Free energy of the spin-1 Ising antiferromagnet in a field on the square lattice

The infinite square lattice has a site at each integer (x,y). Bonds join sites that differ by (1,0) or (0,1). Each site has a spin σ = +1, 0 or −1. The Boltzmann weight has a factor (1/3)^(σᵢσⱼ) for each bond and (5/2)^σᵢ for each site. Bound κ = lim Z^(1/N), where Z sums these weights on a rectangle of N sites with free boundaries. The free energy per site is −kT ln κ.

Bounds are rounded outwards (lower ones down, upper ones up), and the gaps between them come from the printed numbers.

Let λₙ and μₙ be the growth factors of Z per row on an open strip and on a cylinder, with rows of n sites. Building Z column by column instead uses a matrix S that is symmetric, because the weights are mirror symmetric. Rayleigh's principle for S, with half of a strip as trial vector, gives κ^(n−m) ≥ λₙ/λₘ for odd m < n, and tr Sⁿ gives κⁿ ≤ μₙ for even n (Calkin–Wilf).

Each growth factor is the top eigenvalue of a transfer matrix T. Rows equivalent under spatial symmetry form one class. Entry (i, j) sums the weights of all rows of class j that can follow one of class i.

Strip of 1, on +, 0, −: 30T = [25 30 36; 75 30 12; 225 30 4] has the characteristic factor x³ − 59x² − 9740x + 96000, so λ₁ ≈ 4.2941.
Strip of 2, on ++, +0, +−, 00, 0−, −−: 2700T = [625 4500 16200 2700 6480 1296; 1875 9000 27000 2700 4320 432; 5625 22500 73800 2700 3600 144; 5625 13500 16200 2700 2160 144; 16875 27000 27000 2700 1440 48; 50625 40500 16200 2700 720 16] maps (10, 15, 38, 11, 19, 20) to (868090, 1300170, 3299130, 947970, 1657770, 1773050), so 947970/11 ≤ 2700λ₂ ≤ 1773050/20. Numerically, λ₂ ≈ 32.153.
Cylinder of 2, joined both ways round, on ++, +0, +−, 00, 0−, −−: 8100T = [625 13500 145800 8100 19440 1296; 1875 27000 243000 8100 12960 432; 5625 67500 664200 8100 10800 144; 5625 40500 145800 8100 6480 144; 16875 81000 243000 8100 4320 48; 50625 121500 145800 8100 2160 16] maps (7, 11, 29, 7, 12, 9) to (4682719, 7573233, 20231271, 4848831, 8165097, 6001839), so 6001839/9 ≤ 8100μ₂ ≤ 20231271/29. Numerically, μ₂ ≈ 86.060.

Each eigenvalue lies between a Rayleigh quotient and the largest ratio (Tv)ᵢ/vᵢ of a positive vector (Collatz–Wielandt), and what follows uses those enclosures unrounded, or the exact values. The table takes the best m, and gives the least gap so far in ln κ over the estimated entropy, Δ ≈ 0.093 per site.
n | m | κ ≥ | κ ≤ | gap/Δ | time
2 | 1 | 7.4876 | 9.2769 | 230% | <0.01 s
3 | 1 | 8.1231 | – | 143% | <0.01 s
4 | 3 | 9.0915 | 9.1734 | 9.6% | <0.01 s
5 | 3 | 9.1230 | – | 5.9% | <0.01 s
6 | 5 | 9.1681 | 9.1719 | 0.45% | 0.01 s
7 | 5 | 9.1695 | – | 0.28% | 0.01 s
8 | 7 | 9.17165 | 9.17184 | 0.022% | 0.1 s
9 | 7 | 9.17172 | – | 0.014% | 0.1 s
10 | 9 | 9.1718238 | 9.1718320 | 0.00096% | 1 s
11 | 9 | 9.1718269 | – | 0.00060% | 0.9 s
12 | 11 | 9.17183152 | 9.17183191 | 4.6×10⁻⁵% | 11 s

Parity matters here: μ₃^(1/3) = 5.498 is below κ. The trial vector may also weight the states +, 0, − along each side of the strip: (2, 1, 4) lifts √(λ₃/λ₁) from 8.1231 to 8.6953, and (1, 0, 2) lifts √(λ₅/λ₃) from 9.1230 to 9.1559.

Altogether 2.216136995 ≤ ln κ ≤ 2.216137039. With all weights raised to the powers 1 ∓ 0.0005, μ₁₂ gives κ ≤ 9.16210264 and κ ≤ 9.18157224. As ln κ is convex in that power, chords to κ ≥ 9.17183152 bound its slope, the mean log weight per site: 2.12259 ≤ ⟨ln w⟩ ≤ 2.12293. So the entropy has 0.09320 ≤ ln κ − ⟨ln w⟩ ≤ 0.09355.